Glauber dynamics of the Ising antiferromagnet in a field on the sawtooth chain

Every site of the sawtooth chain (each base site has 2 base bonds and 2 slanted bonds; each tip site has 2 slanted bonds) has a spin + or −. A configuration's weight has a factor 2/5 per base bond with equal spins, 3/5 per slanted bond with equal spins and 3 per +. At rate 1 each site is redrawn given the rest. Bound the generator's least nonzero decay rate Δ, for all large periodic systems whose length is a multiple of 6 cells.

All bounds and ranges are rounded outwards (lower limits down, upper ones up). The percentage width comes from the printed bounds.

Dobrushin's bound. A one-site difference between two coupled copies heals at rate 1. It spreads to a neighbour no faster than its influence, the total variation by which it changes that neighbour's law. So Δ ≥ 1 − Σ influence. Throughout, outside neighbours are treated as independent, even if shared or adjacent, which only adds cases. A site's law, as one neighbour (the partner) changes, with one row for each value of its odds:
other neighbours | odds +:− without the partner | P(+) if the partner is +, − | influence (decimals rounded up)
base site, base bond (largest only):
base +, slanted ++ | 54:125 | 108/733, 27/52 | 0.3719
base +, slanted +− | 6:5 | 12/37, 3/4 | 63/148
base +, slanted −− | 10:3 | 4/7, 25/28 | 9/28
base −, slanted ++ | 27:10 | 27/52, 27/31 | 567/1612
base −, slanted +− | 15:2 | 3/4, 75/79 | 63/316
base site, slanted bond (largest only):
base ++, slanted + | 36:125 | 108/733, 12/37 | 0.1770
base ++, slanted − | 4:5 | 12/37, 4/7 | 64/259
base +−, slanted + | 9:5 | 27/52, 3/4 | 3/13
base +−, slanted − | 5:1 | 3/4, 25/28 | 1/7
base −−, slanted + | 45:4 | 27/31, 75/79 | 192/2449
tip site, slanted bond:
slanted + | 9:5 | 27/52, 3/4 | 3/13
slanted − | 5:1 | 3/4, 25/28 | 1/7
Here weighting base and tip sites 2:1 multiplies each term by the neighbour's weight over the site's, and 1 − max(2·63/148 + 1·3/13, 4·64/259) is about −0.082, so it fails.

Pairs. Minus the generator is a sum H of projectors hₓ = 1 − (conditional average over site x), which commute unless adjacent, so H² ≥ H + Σ{h,h′} over bonds. Also {h,h′} ≥ −c(th + h′/t) for any t > 0, with c the two sites' maximal correlation given the rest. The largest distinct values:
bond | their odds without each other | joint weights | c²
base | 54:125, 54:125 | [[2916,16875], [16875,15625]] | 0.138
base | 54:125, 6:5 | [[324,675], [1875,625]] | 1063125²/(999·2500·2199·1300) = 893025/5641168
base | 6:5, 6:5 | [[36,75], [75,25]] | 4725²/(111·100·111·100) = 3969/21904
base | 6:5, 27:10 | [[324,300], [675,100]] | 170100²/(624·775·999·400) = 35721/238576
slanted | 36:125, 9:5 | [[324,300], [1875,625]] | 360000²/(624·2500·2199·925) = 0.0408
slanted | 4:5, 9:5 | [[108,100], [225,75]] | 14400²/(208·300·333·175) = 0.0570
slanted | 4:5, 5:1 | [[12,4], [25,3]] | 64²/(16·28·37·7) = 64/1813
slanted | 9:5, 9:5 | [[81,75], [75,25]] | 3600²/(156·100·156·100) = 9/169
So c ≤ 63/148 on base bonds and 0.2388 on slanted bonds. Then weighting base and tip sites 2:1 multiplies each term by the neighbour's weight over the site's, and 1 − max(2·63/148 + 1·0.2388, 4·0.2388) is about −0.090, so it fails.

The coefficient of h may depend on the other sites, which h leaves alone. An exact check shows {h,h′} + ah + a′h′ ≥ 0 with these a, listed by the site's odds without its partner, for partner +, −:
base site, base bond: 54:125 → 0.312, 0.391; 125:6 → 0.088, 0.138; 6:5 → 0.388, 0.475; 10:3 → 0.305, 0.412; 27:10 → 0.33, 0.441; 15:2 → 0.194, 0.29
base site, slanted bond: 36:125 → 0.13, 0.009; 4:5 → 0.098, 0.137; 9:5 → 0.082, 0.171; 5:1 → 0.044, 0.193; 45:4 → 0.002, 0.321; 125:4 → −0.017, 0.305
tip site, slanted bond: 9:5 → 0.442, 0.57; 5:1 → 0.313, 0.442
Over its bonds, a site's a add up, for example, to 2·0.312 + 2·0.13 = 0.884 amid base ++, slanted ++ (base); 2·0.388 + 0.009 + 0.098 = 0.883 amid base ++, slanted +− (base); 0.391 + 0.33 + 2·0.082 = 0.885 amid base +−, slanted ++ (base); 0.475 + 0.194 + 0.171 + 0.044 = 0.884 amid base +−, slanted +− (base); 2·0.441 + 2·0.002 = 0.886 amid base −−, slanted ++ (base); 2·0.442 = 0.884 amid slanted ++ (tip); 0.57 + 0.313 = 0.883 amid slanted +− (tip). The largest possible sum is 0.886, so Δ ≥ 0.114.

Clusters. A semidefinite program shares the products in H² among the bonds and the connected sets of k sites, so that each set's Σb{h,h′} + Σah is ≥ 0 for every boundary. Then Δ ≥ 1 − Σa, summed over the sets that contain a site.
k | shapes | boundary cases | Δ ≥ (each a constant) | Δ ≥ (each a depends on the neighbours) | unknowns in the latter | seconds
2 | 2 | 33 | fails (≈ −0.065) | 0.117 | 28 | 0.03
3 | 4 | 163 | 0.209 | 0.300 | 122 | 0.3
4 | 5 | 448 | 0.256 | 0.307 | 230 | 4
Without the positive products of non-neighbours, k = 4 gives 0.299.

Upper bound. Δ ≤ ⟨H²⟩/⟨H⟩ for any test function. Take Σεₓuₓ, with u = 1, −1 on +, − and ε having phases in multiples of π/3 whose differences have mean cosine −1 on base bonds and 0 on slanted bonds (averaging over the pattern's symmetric images gives every such bond that mean), of size 4:1 on base and tip sites. With dₓ = hₓuₓ, the ratio is 1 + 2Σ_bonds Re(ε*ε′)⟨dd′⟩/Σ_sites |ε|²⟨d²⟩. Each average lies between its extremes over all boundary conditions of a surrounding patch:
patch | ⟨d²⟩ base | ⟨d²⟩ tip | ⟨dd′⟩ base | ⟨dd′⟩ slanted | Δ ≤
7 sites (0.02 s) | 0.599 to 0.743 | 0.728 to 0.807 | 0.205 to 0.279 | 0.114 to 0.149 | 0.484
10 sites (0.02 s) | 0.636 to 0.707 | 0.749 to 0.797 | 0.21 to 0.252 | 0.121 to 0.145 | 0.446
14 sites (0.05 s) | 0.668 to 0.694 | 0.764 to 0.782 | 0.22 to 0.237 | 0.131 to 0.14 | 0.408
20 sites (0.6 s) | 0.677 to 0.684 | 0.771 to 0.775 | 0.226 to 0.23 | 0.134 to 0.136 | 0.383
Per cell, the last is 1 + (−32·0.226)/(16·0.684 + 0.775). So 0.307 ≤ Δ ≤ 0.383, a width of 20% of the upper bound.